Second-order bounds on the π population of C15 in chrysene

Chrysene, C₁₈H₁₂, has the SMILES c1ccc2c(c1)ccc1c3ccccc3ccc21, whose order numbers its heavy atoms. It is held planar, with these (y, z) in Å and their images under (y, z) → (−y, −z): C1 (−0.07, 4.67), C2 (1.24, 4.16), C3 (1.46, 2.79), C4 (0.38, 1.87), C5 (−0.95, 2.40), C6 (−1.14, 3.81), C7 (−2.05, 1.51), C8 (−1.87, 0.15), C9 (−0.56, −0.43). Hydrogens lie on the outer bisectors, with C–H = 1.09 Å. Ĥ is the Coulomb Hamiltonian of 6 of its 18 valence π electrons (114 electrons in all are frozen) in 10 orbitals: π₇² π₈² π₉² of Hartree–Fock (RHF) in 6-31G, and the lowest 7 of the 9 virtual π combinations closest to the STO-3G space. Its rounded integrals define a finite-basis problem, not the continuum one. Energies are in Eh, with totals counted from E(RHF) = −688.416 Eh. The Fock levels are π₇ −0.318 (12% each on C14 and C6), π₈ −0.290 (11% each on C10 and C4), π₉ −0.267 (14% each on C16 and C7), π₁₀ 0.143 (14% each on C16 and C7), π₁₁ 0.171 (12% each on C10 and C4), π₁₂ 0.206, π₁₃ 0.258, π₁₄ 0.279 (11% each on C11 and C3), π₁₅ 0.347 (16% each on C16 and C7) and π₁₆ 0.382 (12% each on C1 and C13). Percentages are uncertified weights of orbitals on atoms and, below, of vectors in excitations i → a of the RHF determinant (only the largest are listed).

ψ is the lowest of 2500 ¹Ag states (in C₂h), and A is the π population of C15, the number of electrons in its atomic orbital, averaged over its C₂h images. Operators are projected on these states. Atomic orbitals are the valence STO-3G functions, projected on all valence π orbitals, inactive ones included, and Löwdin-orthogonalized. Enclose ⟨A⟩ in ψ with a width quadratic in the error of the trial states φ: configuration interaction truncated by excitation rank. A sharp floor under the second level may be used. Bounds are rounded outwards. Widths are taken from the printed bounds; other table entries, intermediate steps and diagnostics use unrounded values.

As exceptions, shares of the width and ratios quoted in the text come from the printed numbers. The bound s on the sine of φ's angle to ψ is rounded up.

The one-electron matrix of A has the rounded eigenvalues 0 (×8), 0.2277, 0.2455, and the frozen electrons add 0.6787. Filling the unrounded ones from either end with 3 pairs gives A₋ = 0.678 ≤ A ≤ A₊ = 1.626. The second ¹Ag level (27% π₇ → π₁₀), rounded down, is β = 0.263. A verified Cholesky factorization of Ĥ − β plus a rank-one term proves that only ψ lies below it (this step needs the whole matrix, and is not timed below). Let E and a be the means in φ, r = (Ĥ − E)φ, σ = ‖r‖ and f = (A − a)φ. By Temple and Eckart, the sine of φ's angle to ψ is at most s = σ/√(σ² + (β − E)²).

For x ⊥ φ, subtracting [Ĥ, |x⟩⟨φ| − |φ⟩⟨x|] from A leaves ⟨A⟩ unchanged since ψ is an eigenstate (the hypervirial theorem). In φ, the mean becomes a′ = a − 2⟨r, x⟩ and the spread ρ = ‖f − Kx‖, where K is Ĥ − E projected off φ. Splitting ψ along and across φ then puts ⟨A⟩ between a′ ∓ 2sρ + s²(A∓ − a′ ∓ 2σ‖x‖), and solving Kx ≈ f removes the term linear in s.

CISDTQ has E = −0.0345 and σ = 0.005532, so s = 0.005532/√(0.005532² + 0.2975²) ≈ 0.0186. It has a = 0.986173, ‖f‖ = 0.2040 and ⟨r, f⟩ = 1.17×10⁻⁶. On f, K has mean 0.42688 and root mean square 0.44117, so the best multiple is x = (0.42688/0.44117²) f = 2.19 f, with ρ = 0.2040×√(1 − (0.42688/0.44117)²) ≈ 0.0515. With x minimizing ρ among m vectors f, Kf, …:
m | ms | ρ | ‖x‖ | a′ | 2sρ | lower | upper
0 | – | 0.204 | 0 | 0.986173 | 0.00758 | 0.978 | 0.994
1 | 20 | 0.0515 | 0.447 | 0.986168 | 0.00191 | 0.9841 | 0.9884
2 | 41 | 0.0175 | 0.495 | 0.986166 | 0.000652 | 0.9854 | 0.9871
4 | 71 | 0.00502 | 0.505 | 0.986164 | 0.000187 | 0.98586 | 0.98658
8 | 120 | 0.000403 | 0.507 | 0.986166 | 1.50×10⁻⁵ | 0.98604 | 0.98641
16 | 200 | 2.58×10⁻⁶ | 0.507 | 0.986165 | 9.60×10⁻⁸ | 0.98605 | 0.98639

At m = 8 the bounds are 0.986166 − 1.50×10⁻⁵ − 0.000346×(0.3082 + 0.0056) and 0.986166 + 1.50×10⁻⁵ + 0.000346×(0.6398 + 0.0056). The two terms in ρ are then 8.1% of the width, against 95% at m = 0. The last x is 24% π₇ → π₁₁, 24% π₈ → π₁₂ and 16% π₇ → π₁₄, and its largest contributions to a′ − a are −2.6×10⁻⁶ (π₇² π₈ π₉² → π₁₀² π₁₂² π₁₅), −1.5×10⁻⁶ (π₇² π₈ π₉² → π₁₀² π₁₁ π₁₂ π₁₄) and −9.3×10⁻⁷ (π₇ π₈² π₉² → π₁₀² π₁₁ π₁₂ π₁₅).

Diagonalization gives 0.986165, from which these errors are counted. Each row uses the first m within 15% of its best width, and the last column divides its width by 0.00151, the distance from RHF's 0.98768 to the uncertified true 0.98617 (A₋ or A₊ marks a bound no better than that):
φ | dimension | σ | s | error of a | of the last a′ | width at m = 0 | m used | lower | upper | relative width
RHF | 1 | 0.167 | 0.537 | 0.0015 | −0.00061 | 0.72 | 4 | 0.83 | 1.24 | 270
CISD | 132 | 0.0433 | 0.145 | 0.00032 | −3.6×10⁻⁶ | 0.14 | 8 | 0.978 | 1.001 | 15
CISDT | 596 | 0.0342 | 0.115 | 6.7×10⁻⁵ | −5.5×10⁻⁶ | 0.12 | 8 | 0.981 | 0.996 | 9.9
CISDTQ | 1514 | 0.00553 | 0.0186 | 7.8×10⁻⁶ | 1.8×10⁻⁸ | 0.016 | 8 | 0.98604 | 0.98641 | 0.25
CISDTQ5 | 2246 | 0.00274 | 0.00922 | 2.6×10⁻⁷ | −1.7×10⁻⁸ | 0.0077 | 16 | 0.986139 | 0.986221 | 0.054

From CISD to CISDTQ5, s falls 16-fold, the plain width 18-fold and the corrected one 280-fold. The RHF value, 0.9876845, is first excluded by CISDTQ, and CISDTQ5 proves that correlation in this space lowers ⟨A⟩ by 0.001463 to 0.001546. Of the uncertified shift, −0.00151, changes of occupation (chiefly π₇ −0.027, π₈ −0.028, π₉ −0.036, π₁₀ +0.029 and π₁₁ +0.019) supply −0.00016. The other −0.00135 is off-diagonal, A_pq times the density matrix, with its largest terms from π₈–π₁₅ (2×0.0658×(−0.00835) ≈ −0.0011), π₇–π₁₄ (2×0.0656×(−0.00653) ≈ −0.00086) and π₈–π₁₂ (2×0.0731×(−0.00444) ≈ −0.00065).